Bounding an observable with 2-RDM conditions: 6 electrons in 6 orbitals of 2-azetidinone with its C2–C3 bond stretched to 1.70 Å

2-azetidinone (C₃H₅NO, SMILES O=C1CCN1, with its heavy atoms numbered from the left), with its C2–C3 bond stretched from 1.53 to 1.70 Å. Bond lengths in Å: O–C2 1.19; C2–N 1.34. We keep 6 electrons in 6 delocalized RHF/6-31G orbitals, named by their main parts, and freeze the other 32. Filled in the mean field: 1 = σ(C2–N) + σ(C2–C3), 2 = σ(C2–N) − σ(C2–C3), 3 = π(O–C2). Empty: 4 = π*(O–C2), 5 = σ*(C2–C3), 6 = σ*(C2–N).

H = Σ h_pq E_pq + ½ Σ (pq|rs)(E_pq E_rs − δ_qr E_ps), where E_pq = a_p†a_q + b_p†b_q, and a and b annihilate up and down electrons. Our bounds are for this finite model, defined by these rounded integrals, with h_pq = h_qp, (pq|rs) = (qp|rs) = (rs|pq) and all others zero. Repulsion integrals under 12 were replaced by their mean field. All energies are in millihartree.
h11 = −3324, h22 = −2650, h33 = −2449, h44 = −2308, h55 = −2051, h66 = −2062, h12 = −27, h15 = −138, h16 = −221, h25 = 339, h26 = −5, h34 = 214, h56 = 32
(11|11) = 733, (11|22) = 468, (11|33) = 338, (11|44) = 479, (11|55) = 434, (11|66) = 678, (22|22) = 553, (22|33) = 322, (22|44) = 411, (22|55) = 540, (22|66) = 446, (33|33) = 612, (33|44) = 492, (33|55) = 351, (33|66) = 370, (44|44) = 533, (44|55) = 427, (44|66) = 498, (55|55) = 572, (55|66) = 426, (66|66) = 684
(12|12) = 80, (14|14) = 31, (15|15) = 29, (16|16) = 143, (24|24) = 18, (25|25) = 139, (26|26) = 42, (34|34) = 136, (45|45) = 23, (46|46) = 35, (56|56) = 27
(11|12) = 84, (11|15) = 33, (11|25) = −90, (11|26) = −54, (11|34) = −97, (11|56) = 20, (22|12) = −58, (22|15) = 24, (22|16) = 41, (22|25) = −15, (22|26) = 15, (22|34) = −74, (22|56) = 17, (33|15) = 19, (33|16) = 58, (33|25) = −80, (33|26) = 27, (33|34) = 111, (33|56) = −42, (44|15) = 38, (44|16) = 68, (44|25) = −106, (44|34) = −22, (44|56) = −16, (55|12) = −70, (55|15) = 27, (55|16) = 71, (55|26) = 30, (55|34) = −62, (55|56) = 14, (66|12) = 85, (66|15) = 28, (66|25) = −106, (66|26) = −41, (66|34) = −85
(12|15) = −17, (12|16) = −45, (12|25) = −19, (12|26) = −24, (12|56) = −13, (13|14) = −16, (13|46) = −15, (14|36) = −13, (14|45) = 17, (14|46) = 24, (15|16) = 24, (15|25) = −41, (15|34) = −16, (16|25) = −38, (16|26) = 53, (16|34) = −24, (24|45) = −18, (25|34) = 25, (25|56) = 24, (26|56) = −19, (34|56) = −17, (36|46) = −15

We want two-sided bounds on A = n4n5, a charge correlation of π*(O–C2) and σ*(C2–C3), in the lowest singlet. Which conditions matter for it? The variational 2-RDM (two-electron reduced density matrix) lower bound, or bootstrap, is a semidefinite program. Its unknowns are the one- and two-body moments (expectation values), and it minimizes ⟨H⟩ under conditions that the true state meets. The moments that it finds, the minimizer, need not be those of any state. They can be taken real, and averaged over spin rotations and the changes of orbitals' signs that leave H unchanged. We start with the sum rules ⟨N⟩ = 6, ⟨E_pq N⟩ = 6⟨E_pq⟩ and ⟨S²⟩ = 0, and with ⟨O†O⟩ ≥ 0 for every O that removes two electrons (the P condition), adds two (Q) or moves one (G). To bound A, we minimize ⟨A⟩ or ⟨−A⟩ instead, with the ceiling ⟨H⟩ ≤ −10648.19, which is just above the energy of multireference CISD (up to two electrons moved from 222000 or 220200). We build several such CI states with the help of the exact eigenvector, and pick one with a small error. At each step we try further conditions, going on to larger ones, up to a limit, if none gains much. We shortlist them by their results, and from that list keep the cheapest that narrows the range at least half as much as the best. Tables also give the gain in the energy bound.

For orbital 1, say, α1 = a1†a1, β1 = b1†b1, α1′ = 1 − α1, n1 = E11, m1 = 2 − n1, S1 is its spin, and z1, s1 and d1 project on zero, single and double occupation. A configuration lists the number of electrons in each orbital. We compare with a trial state, here the lowest singlet eigenvector, at −10648.673. Its main configurations, with their weights rounded down, are 222000 96.0%, 220200 1.8%, 202020 1.0%, 022002 0.28%, 221100 0.18%, 112020 0.12%. Numbers are computed in floating point unless they are called proved. Proved bounds are rounded outwards. Unproved energies and gains can be off by 1 in their last digit, as we round them so that they add up. Working uses the printed numbers, an expectation value given without working uses the unrounded moments, and a 0 may be a small number rounded.

The trial state has ⟨A⟩ = 0.0023. Adding λA to H, made Hermitian, would change its energy by λ⟨A⟩ − ½χλ² to second order, with χ = 0.00593 per hartree. So actual states with a small extra energy g can shift ⟨A⟩ by about √(2χg). P, Q and G bound the energy by −10653.283, which is g = 5.093 below the ceiling, and that suggests a range of ±0.0078. Diagonalizing H + λA for all λ shows that actual singlet states within that g shift it by −0.0023 and +0.0161 at most.

Step 1. The range is 0.0000 to 0.1083, a width of 0.1083. We always look at the end that is further from the trial state's value. Here that is the upper end, the minimizer of ⟨−A⟩. We show a few of the moments, rounded, in units of 10⁻⁴. We mostly pick ones that differ a lot from the trial state's, or that A or a test below depends on.
moment | meaning | trial state | minimizer
m2m3 | holes in orbital 2 times holes in π(O–C2) | 21 | 953
m2n4 | holes in orbital 2 times electrons in π*(O–C2) | 26 | 1001
m3n4 | holes in π(O–C2) times electrons in π*(O–C2) | 777 | 1159
m3n5 | holes in π(O–C2) times electrons in σ*(C2–C3) | 23 | 1039
n4n5 | electrons in π*(O–C2) times electrons in σ*(C2–C3) | 23 | 1083
E43² | a pair from π(O–C2) to π*(O–C2) | −2688 | −3251
E52² | a pair from orbital 2 to σ*(C2–C3) | −2051 | −3073
Against the trial state, the minimizer changes the terms of H that move no electrons by +31.11. Among the others, it saves most on moving a pair from orbital 2 to σ*(C2–C3) (−14.20), then a pair from π(O–C2) to π*(O–C2) (−7.66).
With K = n4 + n5 + n6 electrons excited, ⟨K(K − 1)⟩/⟨K⟩ would be 1 for double excitations alone. It is 1.03 in the trial state and 2.86 in the minimizer, whose excitations come in larger bunches.

To find the numbered tests, we scan thousands of simple inequalities at the minimizer, and pick a few that it breaks, favouring short ones with a large estimated gain. For contrast, we sometimes add one that it meets.

Erdahl's T2 condition is ⟨O†O + OO†⟩ ≥ 0 for any sum O of products of a creator followed by two annihilators. The three-body terms cancel.
(1) This tests the amplitude for moving a pair from π(O–C2) to π*(O–C2) with the T2 operators u = E54a4 and v = E53a3, writing (u,v) for ⟨u†v + vu†⟩.
(u,u) = ⟨½ n5 + d4 − ½ n4n5⟩ = ½(558) + 285 − ½(1083) = 22.5
(v,v) = ⟨1 − m3 − ½ n5 + z3 + ½ m3n5⟩ = 10000 − 599 − ½(558) + 281 + ½(1039) = 9922.5
(u,v) = ⟨½ E43²⟩ = ½(−3251) = −1625.5
For O = 6u + v, (O,O) = 36(22.5) + 9922.5 + 12(−1625.5) = −8773.5, which is impossible. The trial state gives 4613.

(2) An odd number of electrons in π(O–C2), π*(O–C2) and σ*(C2–C3) leaves a net spin. With Y = m3 − n4 + n5 − 1 and T = S3 + S4 + S5, Y + 2Tz is odd, so its square is at least 1, and averaging over rotations gives 3Y² + 4T² ≥ 3.
⟨Y²⟩ = ⟨1 − m3 + 3 n4 − n5 + 2 z3 + 2 d4 + 2 d5 − 2 m3n4 + 2 m3n5 − 2 n4n5⟩ = 10000 − 599 + 3(601) − 558 + 2(281) + 2(285) + 2(273) − 2(1159) + 2(1039) − 2(1083) = 9918
⟨T²⟩ = ⟨¾ s3 + ¾ s4 + ¾ s5 + 2 S3·S4 + 2 S3·S5 + 2 S4·S5⟩ = ¾(37) + ¾(31) + ¾(12) + 2(−22) + 2(−4) + 2(1) = 10
⟨3Y² + 4T² − 3⟩ = 3(9918) + 4(10) − 30000 = −206, which is impossible. The trial state gives 99.

T2′ extends T2 by letting each of its two squares add its own single annihilators, on any of the same orbitals, to O. Braces limit O to some orbitals. Three sets in braces give the orbitals for each of O's three factors. We can ask that a few orbitals have a positive reduced density matrix, with only the electron numbers and spins that the other orbitals can complete. Its higher moments are new unknowns, shared with any other condition on those orbitals. The Brillouin conditions are ⟨[H, E_pq]⟩ = 0, which holds in any eigenstate.
A condition's cost is its number of Lagrange multipliers: one for an equation or inequality, and r(r + 1)/2 for each spin block with r rows, which makes 2034 for P, Q and G.
To search for good orbitals for a type of condition, we estimate the gains of many choices for the end that we look at, solve with up to three of the most promising, and list the best for that end. Other candidates may just take the orbitals of a numbered test. In all we solve with 13 conditions, and list 7.
condition | cost | energy gain | least ⟨A⟩ | greatest ⟨A⟩ | width
(2) alone | 1 | 0.000 | 0.0000 | 0.1075 | 0.1075
(1) alone | 1 | 0.006 | 0.0000 | 0.0696 | 0.0696
Brillouin conditions | 15 | 0.000 | 0.0000 | 0.1082 | 0.1082
T2 on {1,2} | 39 | 0.029 | 0.0000 | 0.1080 | 0.1080
T2′ on {5}†{3,4}{3,4} | 56 | 0.015 | 0.0000 | 0.0676 | 0.0676
(2) for every choice of orbitals | 60 | 0.000 | 0.0000 | 0.1075 | 0.1075
density matrix of {3,4,5} | 105 | 0.444 | 0.0000 | 0.0449 | 0.0449
The Brillouin conditions close 0% of the energy gap, and under 1% of the range. We keep (1) alone.

Step 2. We look at the upper end, the minimizer of ⟨−A⟩.
moment | meaning | trial state | minimizer
m3n5 | holes in π(O–C2) times electrons in σ*(C2–C3) | 23 | 685
n4n5 | electrons in π*(O–C2) times electrons in σ*(C2–C3) | 23 | 696
E52² | a pair from orbital 2 to σ*(C2–C3) | −2051 | −3142
E53² | a pair from π(O–C2) to σ*(C2–C3) | 31 | 507
E61² | a pair from orbital 1 to σ*(C2–N) | −1084 | −1222
⟨K(K − 1)⟩/⟨K⟩ is 2.43, against 1.03 in the trial state.

(3) This tests the amplitude for moving a pair from orbital 2 to σ*(C2–C3) with the T2′ operators u = E45a5, v = E42a2 and w = m2a4.
(u,u) = ⟨½ n4 + d5 − ½ n4n5⟩ = ½(477) + 284 − ½(696) = 174.5
(v,v) = ⟨1 − m2 − ½ n4 + z2 + ½ m2n4⟩ = 10000 − 575 − ½(477) + 273 + ½(654) = 9786.5
(w,w) = ⟨m2 + 2 z2⟩ = 575 + 2(273) = 1121
(u,v) = ⟨½ E52²⟩ = ½(−3142) = −1571
(u,w) = 0
(v,w) = ⟨E42²⟩ = −506
For O = 12u + 2v + w, (O,O) = 144(174.5) + 4(9786.5) + 1121 + 48(−1571) + 24(0) + 4(−506) = −12037, which is impossible. The trial state gives 34384.

(4) This tests the amplitude for moving a pair from π(O–C2) to π*(O–C2) with the T2 operators u = b4†a3a5, v = b5†a3a4 and w = b3†a4a5.
(u,u) = ⟨α3β4′α5 + α3′β4α5′⟩ = ⟨½ n5 + ¼ m3n4 − ¼ m3n5 − ¼ n4n5 + ⅓ S3·S4 + ⅓ S3·S5 + ⅓ S4·S5⟩ = 167
(v,v) = ⟨α3α4β5′ + α3′α4′β5⟩ = ⟨½ n4 − ¼ m3n4 + ¼ m3n5 − ¼ n4n5 + ⅓ S3·S4 + ⅓ S3·S5 + ⅓ S4·S5⟩ = 3
(w,w) = ⟨β3′α4α5 + β3α4′α5′⟩ = ⟨1 − ½ m3 − ½ n4 − ½ n5 + ¼ m3n4 + ¼ m3n5 + ¼ n4n5 + ⅓ S3·S4 + ⅓ S3·S5 + ⅓ S4·S5⟩ = 9787
(u,v) = ⟨−a5†b5†b4a4⟩ = ⟨−½ E54²⟩ = −12
(u,w) = ⟨−a4†b4†b3a3⟩ = ⟨−½ E43²⟩ = 1345
(v,w) = ⟨a5†b5†b3a3⟩ = ⟨½ E53²⟩ = 254
For O = 7u + 6v − w, (O,O) = 49(167) + 36(3) + 9787 + 84(−12) − 14(1345) − 12(254) = −4808, which is impossible. The trial state gives 4951.

(5) An orbital that is empty or doubly occupied acts as a spin ½ (Anderson's pseudospin), which adding a pair flips. W = ¼[(n2 − 1)(n3 − 1) − (E23² + E32²)] is a product of the pseudospins of orbital 2 and π(O–C2). It is ¼ or −¾ if neither is singly occupied, and otherwise 0. So W ≤ ¼(1 − s3).
⟨¼(1 − s3) − W⟩ = ⟨¼ m2 + ½ z3 − ¼ m2m3 + ½ E32²⟩ = ¼(575) + ½(207) − ¼(632) + ½(−13) ≈ 83, so it holds. The trial state gives 166.

A triangle inequality says that the probabilities of an occupation pattern on three spin orbitals and of its opposite have a nonnegative sum. The stability condition is ⟨[O†, [H, O]]⟩ ≥ 0 for every combination O of the E_pq, which keeps N and S and so can't lower the energy.
We solve with 14 conditions, and list 8.
condition | cost | energy gain | least ⟨A⟩ | greatest ⟨A⟩ | width
(3) with any coefficients | 6 | 0.000 | 0.0000 | 0.0675 | 0.0675
Brillouin conditions | 15 | 0.000 | 0.0000 | 0.0696 | 0.0696
density matrix of {3,4,5} | 105 | 0.438 | 0.0000 | 0.0449 | 0.0449
(3) for every choice of orbitals | 120 | 0.000 | 0.0000 | 0.0676 | 0.0676
T2 on {3,4}†{2,5}{1,2,5} | 157 | 0.098 | 0.0000 | 0.0615 | 0.0615
T2 on {3,4,5} | 423 | 0.201 | 0.0000 | 0.0552 | 0.0552
all triangle inequalities | 440 | 0.031 | 0.0000 | 0.0694 | 0.0694
stability condition | 666 | 0.000 | 0.0000 | 0.0696 | 0.0696
We keep the density matrix of {3,4,5}.

Step 3. We look at the upper end, the minimizer of ⟨−A⟩.
moment | meaning | trial state | minimizer
m1m3 | holes in orbital 1 times holes in π(O–C2) | 13 | 222
m1n4 | holes in orbital 1 times electrons in π*(O–C2) | 19 | 266
m2n4 | holes in orbital 2 times electrons in π*(O–C2) | 26 | 404
n4n5 | electrons in π*(O–C2) times electrons in σ*(C2–C3) | 23 | 449
E52² | a pair from orbital 2 to σ*(C2–C3) | −2051 | −2467
⟨K(K − 1)⟩/⟨K⟩ is 2.19, against 1.03 in the trial state.

(6) This tests the amplitude for moving an electron from σ*(C2–C3) to σ*(C2–N) with the T2 operators u = E36a1, v = E35a1 and w = E45a1.
(u,u) = ⟨m1 − ½ m1m3 − ½ m1n6 + ½ m3n6 − 2 S3·S6⟩ = 171 − ½(222) − ½(261) + ½(146) − 2(2) = −1.5, which is already impossible
(v,v) = ⟨m1 − ½ m1m3 − ½ m1n5 + ½ m3n5 − 2 S3·S5⟩ = 171 − ½(222) − ½(186) + ½(395) − 2(0) = 164.5
(w,w) = ⟨n5 + ½ m1n4 − ½ m1n5 − ½ n4n5 − 2 S4·S5⟩ = 372 + ½(266) − ½(186) − ½(449) − 2(0) = 187.5
(u,v) = ⟨−½ E65m1 + E63E35⟩ = −½(51) + (−79) = −104.5
(u,w) = ⟨E63E45⟩ = −39
(v,w) = ⟨½ E43m1 + E53E45⟩ = ½(4) + 3 = 5
For O = 5u + 2v + w, (O,O) = 25(−1.5) + 4(164.5) + 187.5 + 20(−104.5) + 10(−39) + 4(5) = −1652, which is impossible. The trial state gives 1021.

(7) An odd number of electrons in orbital 1, π*(O–C2) and σ*(C2–N) leaves a net spin. With Y = m1 − n4 − n6 + 1 and T = S1 − S4 − S6, Y + 2Tz is odd, so 3Y² + 4T² ≥ 3.
⟨Y²⟩ = ⟨1 + 3 m1 − n4 − n6 + 2 z1 + 2 d4 + 2 d6 − 2 m1n4 − 2 m1n6 + 2 n4n6⟩ = 10000 + 3(171) − 609 − 144 + 2(74) + 2(277) + 2(69) − 2(266) − 2(261) + 2(165) = 9876
⟨T²⟩ = ⟨¾ s1 + ¾ s4 + ¾ s6 − 2 S1·S4 − 2 S1·S6 + 2 S4·S6⟩ = ¾(23) + ¾(54) + ¾(7) − 2(1) − 2(2) + 2(−6) = 45
⟨3Y² + 4T² − 3⟩ = 3(9876) + 4(45) − 30000 = −192, which is impossible. The trial state gives 316.

T1 is like T2, but for products of three annihilators.
We solve with 12 conditions, and list 7.
condition | cost | energy gain | least ⟨A⟩ | greatest ⟨A⟩ | width
(7) alone | 1 | 0.003 | 0.0000 | 0.0448 | 0.0448
(6) alone | 1 | 0.048 | 0.0000 | 0.0438 | 0.0438
Brillouin conditions | 15 | 0.001 | 0.0000 | 0.0449 | 0.0449
density matrix of {1,4,6} | 105 | 0.215 | 0.0000 | 0.0436 | 0.0436
density matrix of {1,2,6} | 105 | 0.425 | 0.0000 | 0.0392 | 0.0392
T1 on {1,2,5,6} | 220 | 1.158 | 0.0000 | 0.0347 | 0.0347
T1 on {3,4}{1,3,6}{1,2,5,6} | 771 | 2.279 | 0.0000 | 0.0293 | 0.0293
We keep T1 on {1,2,5,6}.

Step 4. We look at the upper end, the minimizer of ⟨−A⟩.
moment | meaning | trial state | minimizer
m1n4 | holes in orbital 1 times electrons in π*(O–C2) | 19 | 208
m2n5 | holes in orbital 2 times electrons in σ*(C2–C3) | 470 | 636
m3n5 | holes in π(O–C2) times electrons in σ*(C2–C3) | 23 | 333
n4n5 | electrons in π*(O–C2) times electrons in σ*(C2–C3) | 23 | 347
E52² | a pair from orbital 2 to σ*(C2–C3) | −2051 | −2351
⟨K(K − 1)⟩/⟨K⟩ is 1.88, against 1.03 in the trial state.

(8) This tests the amplitude for moving two electrons from orbital 2 and σ*(C2–C3) to π*(O–C2) with the T2 operators u = b4†a2a5, v = b5†a4a5 and w = b4†a1a5.
(u,u) = ⟨α2β4′α5 + α2′β4α5′⟩ = ⟨½ n5 + ¼ m2n4 − ¼ m2n5 − ¼ n4n5 + ⅓ S2·S4 + ⅓ S2·S5 + ⅓ S4·S5⟩ = −1, which is already impossible
(v,v) = ⟨α4α5β5′ + α4′α5′β5⟩ = ⟨½ n5 − d5 + ⅔ S4·S5⟩ = 15
(w,w) = ⟨α1β4′α5 + α1′β4α5′⟩ = ⟨½ n5 + ¼ m1n4 − ¼ m1n5 − ¼ n4n5 + ⅓ S1·S4 + ⅓ S1·S5 + ⅓ S4·S5⟩ = 118
(u,v) = ⟨−a4†b4†b5a2⟩ = ⟨−½ E42E45⟩ = −17
(u,w) = ⟨−a2†a1β4 + a2†a1α5⟩ = ⟨−⅓ E21n4 + ⅙ E21n5 − ⅙ E41E24 − ⅙ E51E25⟩ = 19
(v,w) = ⟨−a4†b4†b5a1⟩ = ⟨−½ E41E45⟩ = 29
For O = 3u + 2v − w, (O,O) = 9(−1) + 4(15) + 118 + 12(−17) − 6(19) − 4(29) = −265, which is impossible. The trial state gives 71.

(9) This tests the amplitude for moving an electron from σ*(C2–C3) to σ*(C2–N) with the T1 operators u = a1b4a6, v = a1b4a5 and w = a3a6b6.
(u,u) = ⟨α1β4α6 + α1′β4′α6′⟩ = ⟨½ m1 − ¼ m1n4 − ¼ m1n6 + ¼ n4n6 − ⅓ S1·S4 + ⅓ S1·S6 − ⅓ S4·S6⟩ = −3, which is already impossible
(v,v) = ⟨α1β4α5 + α1′β4′α5′⟩ = ⟨½ m1 − ¼ m1n4 − ¼ m1n5 + ¼ n4n5 − ⅓ S1·S4 + ⅓ S1·S5 − ⅓ S4·S5⟩ = 79
(w,w) = ⟨α3α6β6 + α3′α6′β6′⟩ = ⟨½ m3 + d6 − ½ m3n6⟩ = 280
(u,v) = ⟨−a6†a5α1′ + a6†a5β4⟩ = ⟨−⅙ E65m1 + ⅓ E65n4 − ⅙ E61E15 + ⅙ E45E64⟩ = −33
(u,w) = ⟨−a3†b6†b4a1⟩ = ⟨−⅓ E31E64 − ⅙ E61E34⟩ = −47
(v,w) = 0
For O = 6u + 2v + w, (O,O) = 36(−3) + 4(79) + 280 + 24(−33) + 12(−47) + 4(0) = −868, which is impossible. The trial state gives 360.

Doublet or quartet limits O to that spin.
We solve with 22 conditions, and list 10. From a long list like this one we also drop some at random, but never the best of all for that end.
condition | cost | energy gain | least ⟨A⟩ | greatest ⟨A⟩ | width
(8) alone | 1 | 0.000 | 0.0000 | 0.0341 | 0.0341
(9) with any coefficients | 6 | 0.258 | 0.0000 | 0.0337 | 0.0337
Brillouin conditions | 15 | 0.000 | 0.0000 | 0.0347 | 0.0347
T1 on {1,3}{4,6}{5,6} | 126 | 0.454 | 0.0000 | 0.0334 | 0.0334
quartet T2 on {1,3,4,6} | 300 | 1.036 | 0.0000 | 0.0303 | 0.0303
T2 on {1,3,4} | 423 | 0.234 | 0.0000 | 0.0338 | 0.0338
T1 on {2,3,4}{2,3,4}{1,3,4,5,6} | 685 | 0.910 | 0.0000 | 0.0270 | 0.0270
T1 on {1,3,4,5,6} | 875 | 0.996 | 0.0000 | 0.0272 | 0.0272
all of T1 | 2695 | 2.315 | 0.0001 | 0.0162 | 0.0161
quartet T2 on {1,2,3,4,5}†{1,3,4,5,6}{2,3,4,5,6} | 2850 | 2.123 | 0.0000 | 0.0180 | 0.0180
We keep all of T1.

Step 5. We look at the upper end, the minimizer of ⟨−A⟩.
moment | meaning | trial state | minimizer
m2m3 | holes in orbital 2 times holes in π(O–C2) | 21 | 158
m2n4 | holes in orbital 2 times electrons in π*(O–C2) | 26 | 171
n4n5 | electrons in π*(O–C2) times electrons in σ*(C2–C3) | 23 | 162
E43² | a pair from π(O–C2) to π*(O–C2) | −2688 | −2739
E52² | a pair from orbital 2 to σ*(C2–C3) | −2051 | −2192
⟨K(K − 1)⟩/⟨K⟩ is 1.37, against 1.03 in the trial state.

We solve with 10 conditions, and list 6.
condition | cost | energy gain | least ⟨A⟩ | greatest ⟨A⟩ | width
Brillouin conditions | 15 | 0.000 | 0.0001 | 0.0162 | 0.0161
quartet T2 on {1,2,5,6} | 300 | 0.045 | 0.0001 | 0.0159 | 0.0158
T2 on {1,2,5,6}†{1,5}{2,5} | 484 | 0.003 | 0.0001 | 0.0162 | 0.0161
density matrix of {1,2,4,5} | 860 | 0.093 | 0.0001 | 0.0104 | 0.0103
T2 on {1,2,5,6}†{1,2,6}{1,2,5,6} | 2130 | 0.056 | 0.0001 | 0.0157 | 0.0156
quartet T2 on {1,2,3,5,6}†{1,3,4,5,6}{2,3,4,5,6} | 2850 | 0.137 | 0.0001 | 0.0153 | 0.0152
We keep the density matrix of {1,2,4,5}.

For comparison, we add whole conditions to P, Q and G in place of ours.
condition | cost | energy gap | width | width with the Brillouin conditions too
all of T1 | 2695 | 0.694 | 0.0319 | 0.0319
all of T2′ | 30201 | 0.044 | 0.0099 | 0.0099

For the conditions that we kept, the Lagrange multipliers write A and −A as constants plus terms with nonnegative expectation values (sum-of-squares certificates, too long to print). Rounding them and the trial state, checking in exact arithmetic and rounding the result outwards proves 0.0001 ≤ ⟨A⟩ ≤ 0.0105.